Order of two Bloch levels at Γ in a tetragonal lattice with space group P4₂nm

A particle in the infinite continuum has H = −∇² + V, with

V = −0.2 C₁ + 0.2 C₂ − 0.3 C₃
C₁ = cos x cos z + cos y cos z
C₂ = cos x sin z + cos y sin z
C₃ = sin x sin y cos z

The coordinates are the phases bᵢ·r of the cell's reciprocal basis, so ∇² = ∂x² + ∂y² + 0.75∂z², with energies in units of ħ²b₁²/2m. Reciprocal vectors G = (h, j, l) have integer entries, and |G|² = h² + j² + 0.75l².

At Bloch vector k = (0, 0, 0), sector A is even under (x, y, z) → (x + π, −y + π, z + π), and odd under (−x + π, y + π, z + π). Sector B is odd under (−y, −x, z) and (x + π, −y + π, z + π). Bound their lowest levels, E_A and E_B, and Δ = E_B − E_A.

Bounds are rounded outwards (lower ones down, upper ones up). Percentages, and bounds on Δ for this V, come from the printed numbers.

Term by term V ≥ −(0.2×2 + 0.2×2 + 0.3×1) = −1.1, and subdividing the cell proves V ≥ v = −0.566.

Sector A has symmetrized waves of kinetic energy 1, 1.75, 1.75, …, of which 16 are needed.

function | kinetic energy t | mean square
f₁ = sin y | 1 | 1/2
f₂ = sin x cos z | 1.75 | 1/4
f₃ = sin x cos y | 2 | 1/4
f₄ = cos x sin y sin z | 2.75 | 1/8
f₅ = cos x sin y cos z | 2.75 | 1/8
f₆ = sin 2x | 4 | 1/2
f₇ = sin y cos 2z | 4 | 1/4
f₈ = sin 2y sin z | 4.75 | 1/4
f₉ = sin 2y cos z | 4.75 | 1/4
f₁₀ = cos 2x sin y | 5 | 1/4
f₁₁ = sin x cos y sin 2z | 5 | 1/8
f₁₂ = sin x cos y cos 2z | 5 | 1/8
f₁₃ = sin x cos 2y cos z | 5.75 | 1/8
f₁₄ = sin 2x sin 2z | 7 | 1/4
f₁₅ = sin 2x cos 2z | 7 | 1/4
f₁₆ = cos 2x sin y cos 2z | 8 | 1/8

C₁f₁ = f₅ + (1/2) f₉
C₂f₁ = f₄ + (1/2) f₈
C₃f₁ = (1/2) f₂ − (1/2) f₁₃
Vf₁ = −0.15 f₂ + 0.2 f₄ − 0.2 f₅ + 0.1 f₈ − 0.1 f₉ + 0.15 f₁₃
C₁f₂ = (1/2) f₃ + (1/4) f₆ + (1/2) f₁₂ + (1/4) f₁₅
C₂f₂ = (1/2) f₁₁ + (1/4) f₁₄
C₃f₂ = (1/4) f₁ + (1/4) f₇ − (1/4) f₁₀ − (1/4) f₁₆
Vf₂ = −0.075 f₁ − 0.1 f₃ − 0.05 f₆ − 0.075 f₇ + 0.075 f₁₀ + 0.1 f₁₁ − 0.1 f₁₂ + 0.05 f₁₄ − 0.05 f₁₅ + 0.075 f₁₆

So f₁ has energy θ = 1, and squared couplings (after normalization) w₂ = 0.15²/2 = 0.01125, w₄ = 0.2²/4 = 0.01, w₅ = 0.2²/4 = 0.01, w₈ = 0.1²/2 = 0.005, w₉ = 0.1²/2 = 0.005 and w₁₃ = 0.15²/4 = 0.005625. Orthogonal to f₁ and f₂, H ≥ t + v ≥ 1.75 − 0.566 = 1.184. So E = 0.9642 is a lower bound if the Schur complement of H − E on f₁ and f₂ is nonnegative. Each other function lowers that by at most the product of its couplings over t + v − E, which leaves 1/2 × [[a, b], [b, c]], with
a = 0.0358 − 0.02/1.2198 − 0.01/3.2198 − 0.005625/4.2198 ≥ 0.01496
c = 0.3929 − 0.005/0.4698 − 0.0053125/2.4698 − 0.0078125/3.4698 − 0.0025/5.4698 − (9/6400)/6.4698 ≥ 0.37718
b = −0.075
As a > 0 and ac ≥ b², E_A ≥ 0.9642. From above, f₁ + u f₂ has energy (1 − 0.15 u + 0.875 u²)/(1 + 0.5 u²), and u = 0.2 gives E_A ≤ 0.9853.

Sector B starts at t = 1, 4, 4, …, of which 14 are needed.

function | t | mean square
g₁ = cos x − cos y | 1 | 1
g₂ = cos x cos 2z − cos y cos 2z | 4 | 1/2
g₃ = cos x sin 2z − cos y sin 2z | 4 | 1/2
g₄ = cos 2x cos z − cos 2y cos z | 4.75 | 1/2
g₅ = cos 2x sin z − cos 2y sin z | 4.75 | 1/2
g₆ = cos 2x cos y − cos x cos 2y | 5 | 1/2
g₇ = sin 2x sin y cos z − sin x sin 2y cos z | 5.75 | 1/4
g₈ = cos 2x cos y cos 2z − cos x cos 2y cos 2z | 8 | 1/4
g₉ = cos 2x cos y sin 2z − cos x cos 2y sin 2z | 8 | 1/4
g₁₀ = cos 3x − cos 3y | 9 | 1
g₁₁ = sin 3x sin y − sin x sin 3y | 10 | 1/2
g₁₂ = cos 3x cos 2z − cos 3y cos 2z | 12 | 1/2
g₁₃ = cos 3x sin 2z − cos 3y sin 2z | 12 | 1/2
g₁₄ = sin 3x sin y cos 2z − sin x sin 3y cos 2z | 13 | 1/4

C₁g₁ = (1/2) g₄
C₂g₁ = (1/2) g₅
C₃g₁ = (1/2) g₇
Vg₁ = −0.1 g₄ + 0.1 g₅ − 0.15 g₇
C₁g₄ = (1/4) g₁ + (1/4) g₂ + (1/2) g₆ + (1/2) g₈ + (1/4) g₁₀ + (1/4) g₁₂
C₂g₄ = (1/4) g₃ + (1/2) g₉ + (1/4) g₁₃
C₃g₄ = (1/4) g₁₁ + (1/4) g₁₄
Vg₄ = −0.05 g₁ − 0.05 g₂ + 0.05 g₃ − 0.1 g₆ − 0.1 g₈ + 0.1 g₉ − 0.05 g₁₀ − 0.075 g₁₁ − 0.05 g₁₂ + 0.05 g₁₃ − 0.075 g₁₄

Here θ = 1, and w₄ = 0.1²/2 = 0.005, w₅ = 0.1²/2 = 0.005 and w₇ = 0.15²/4 = 0.005625. Keeping g₁ and g₄, with E = 0.9957 below 4 − 0.566:
a = 0.0043 − 0.005/3.1883 − 0.005625/4.1883 ≥ 0.00138
c = 1.87715 − 0.0025/2.4383 − 0.005/3.4383 − 0.005/6.4383 − 0.0025/7.4383 − 0.0028125/8.4383 − 0.0025/10.4383 − (9/6400)/11.4383 ≥ 1.87286
b = −0.05
As a > 0 and ac ≥ b², E_B ≥ 0.9957. From above, g₁ + u g₄ has energy (1 − 0.1 u + 2.375 u²)/(1 + 0.5 u²), and u = 0.027 gives E_B ≤ 0.9987.

So far 0.0104 ≤ Δ ≤ 0.0345, which already puts A lower. Now let P project on a sector's n functions of least kinetic energy, listed above or not. Ritz's upper bound ignores the rest. Schur's lower bound keeps the couplings to them, but lowers V to −0.566 among them. Aronszajn's lowers W = V + 0.566 ≥ 0 to WP(PWP)⁻¹PW, and also bounds the second level, which Temple's inequality needs.

sector | n | Ritz (upper) | Schur | Aronszajn | Temple | (upper − best lower)/splitting | time
A | 1 | 1.000 | 0.934 | 0.940 | 0.745 | 230% | 5 ms
A | 3 | 0.986 | 0.964 | 0.965 | 0.901 | 80% | 5 ms
A | 9 | 0.9740 | 0.9694 | 0.9694 | 0.9514 | 18% | 5 ms
A | 21 | 0.970063 | 0.970030 | 0.970031 | 0.969761 | 0.12% | 6 ms
A | 49 | 0.9700343 | 0.9700332 | 0.9700332 | 0.9700178 | 0.0042% | 11 ms
A | 111 | 0.97003327 | 0.97003326 | 0.97003326 | 0.97003326 | 3.8×10⁻⁵% | 31 ms
B | 1 | 1.0000 | 0.9955 | 0.9955 | 0.9935 | 17% | 4 ms
B | 3 | 1.0000 | 0.9955 | 0.9955 | 0.9947 | 17% | 5 ms
B | 8 | 0.9961461 | 0.9961428 | 0.9961428 | 0.9961368 | 0.013% | 5 ms
B | 18 | 0.9961441 | 0.9961429 | 0.9961429 | 0.9961401 | 0.0046% | 6 ms
B | 40 | 0.99614304 | 0.99614303 | 0.99614303 | 0.99614303 | 3.8×10⁻⁵% | 9 ms

Hence 0.02610976 ≤ Δ ≤ 0.02610978, and A is lower. Among all the levels at this k (uncertified), E_A is shared by bands 4 and 5 and E_B is band 6.

First-order perturbation theory gives Δ = 0, missing the splitting. Second order gives 1 − 0.01125/0.75 − 0.02/1.75 − 0.01/3.75 − 0.005625/4.75 ≈ 0.969721 for A, which is provably too low, by about 1.2% of |Δ|. For B it gives 1 − 0.01/3.75 − 0.005625/4.75 ≈ 0.996149, which is provably too high, by about 0.023% of |Δ|.

With λV in place of V, the two unrounded second-order sums predict Δ ≈ 0.02643 λ².

λ | predicted | certified Δ
−1 | 0.0264 | [0.0261, 0.0262]
0.25 | 0.00165 | [0.00165, 0.00166]
0.5 | 0.00661 | [0.00658, 0.00659]
1 | 0.0264 | [0.0261, 0.0262]
2 | 0.106 | [0.101, 0.102]
4 | 0.423 | [0.366, 0.367]